Free energy of the spin-½ Heisenberg antiferromagnet on the NbO net at T = 3

The infinite NbO net has sites A, B and C in each cell (x,y,z). The bonds are A–B, A–B(−1,−1,0), A–C, A–C(−1,0,−1), B–C(0,1,0), B–C(0,0,−1) and their translates, where a bare letter means cell 0. Each site has Pauli matrices σ = (X, Y, Z), and H is the sum of σᵢ·σⱼ over bonds. Bound f = −T ln tr e^(−H/T) per site.

Bounds are rounded outwards (lower ones down, upper ones up). Gaps and their scale Δ come from the printed numbers, and Δ is rounded up.

Cover the lattice with copies of a tile of N sites. The product of their Gibbs states gives Nf ≤ −T ln tr e^(−H_tile/T) + ⟨cut bonds⟩ (Gibbs–Bogoliubov). For a lower bound, put bonds related by H's symmetries in one class, and divide each coupling in the tile by the share of its class that the tiles keep. H is then the mean of that tiling's symmetric images, and as f is concave in H, Nf is at least the scaled tile's free energy.

The tile 1 = A, 2 = B, 3 = C has these levels.
total spin 1/2: −4, 0
total spin 3/2: 2
The trace is 2e^(4/3) + 2 + 4e^(−2/3) ≈ 11.641, and the cut bonds average zero, so f ≤ −2.4545. Scaling 1–2, 1–3 by 3 makes the trace 2e^(4) + 2 + 4e^(−2) ≈ 111.74, so f ≥ −4.7162.

The tile 1 = C(0,0,−1), 2 = B(0,−1,0), 3 = A, 4 = B, 5 = C, 6 = A(1,0,0), repeated by (2,0,0), (1,1,0) and (1,0,1), has these levels.
total spin 0: −4 − 2√13, −6, −2 (×2), −4 + 2√13
total spin 1: −4 − 2√5, −1 − √17 (×2), −4 (×2), −4 + 2√5, 2, −1 + √17 (×2)
total spin 2: −2, 0 (×2), 4 (×2)
total spin 3: 6
The trace is e^(3.74) + 3e^(2.82) + e^(2) + 6e^(1.71) + 6e^(4/3) + … ≈ 189.539, so f ≤ −2.6222. Scaling 1–4, 3–4, 2–5, 3–5, 1–6, 2–6 by 2 makes the trace e^(7.4741) + 3e^(5.648) + e^(4) + 6e^(3.415) + 6e^(8/3) + … ≈ 2977.8, so f ≥ −3.9995.

These are the bounds from the most compact tiles found, with times that leave out that search.
N | bonds kept | f ≥ | f ≤ | time
3 | 2 of 6 | −4.7162 | −2.4545 | 0.02 s
6 | 6 of 12 | −3.9995 | −2.6222 | 0.02 s
9 | 10 of 18 | −3.7898 | −2.6701 | 0.07 s
12 | 14 of 24 | −3.7088 | −2.6946 | 3 s

Now order the sites by z, then y, then x, then letter. Give each a shield, a few earlier sites, and let h be its bonds to earlier sites. By strong subadditivity, f is at least the mean over sites of ⟨h⟩ − T[S(site and shield) − S(shield)]. Each term alone is at least −T ln λmax(R), where R is e^(−h/T) traced over the site.
A has the earlier neighbours B(−1,−1,0), C(−1,0,−1), and R has eigenvalues 2.000, 3.214 (×3). Its shield then grows by B(0,−1,0), C(0,0,−1), C(0,1,−1), C(−1,0,0).
B has the earlier neighbours A, C(0,0,−1), and R has eigenvalues 2.000, 3.214 (×3). Its shield then grows by C(0,1,−1), C(1,1,−1), B(−1,0,0), C(−1,1,−1).
C has the earlier neighbours A, B(0,−1,0), and R has eigenvalues 2.000, 3.214 (×3). Its shield then grows by C(−1,0,0), C(0,−1,0), C(−1,−1,0), B.
So −ln(3.214 × 3.214 × 3.214) gives f ≥ −3.51. The Markov entropy decomposition instead minimizes that mean over density matrices that agree wherever their images under H's symmetries overlap, with shields grown to k sites. Its gap to the best tiling's f ≤ −2.6946 is given relative to Δ = 1.12, the most that the best lower bound lets f lie below −T ln 2.
k | unknown averages | f ≥ | gap/Δ | time
2 | 2 | −3.5023 | 72% | 0.2 s
3 | 13 | −3.2924 | 53% | 0.5 s
4 | 48 | −3.2352 | 48% | 1 s
5 | 205 | −3.2220 | 47% | 8 s
6 | 953 | −3.1951 | 45% | 53 s

These are some uncertified averages in the density matrices that attain those bounds, with a dash where none of them holds the sites.
average | k = 2 | k = 3 | k = 6
⟨XX⟩ on A, B | −0.454 | −0.414 | −0.371
⟨ZZ⟩ on A, B(0,−1,0) | 0.333 | 0.223 | 0.132
⟨ZZ⟩ on B(−1,−1,0), B(0,−1,0) | – | −0.196 | −0.108
⟨ZZ⟩ on C(−1,0,−1), B(0,−1,0) | – | −0.434 | −0.109
⟨ZZ⟩ on B(0,−1,0), C(−1,0,0) | – | 0.220 | 0.136

With translations as the only lattice symmetry, k = 5 gives −3.2311. For comparison, the high-temperature series −T ln 2 − 3T⁻¹ − 2T⁻² + (13/2)T⁻³ is no bound. It is set beside the bounds on f here.
T | k = 5 ≥ | tiles ≤ | series
12 | −8.581 | −8.470 | −8.578
6 | −4.706 | −4.471 | −4.684
3 | −3.222 | −2.694 | −3.061
3/2 | −3.091 | −2.091 | −2.003
3/4 | −3.264 | −1.968 | 7.332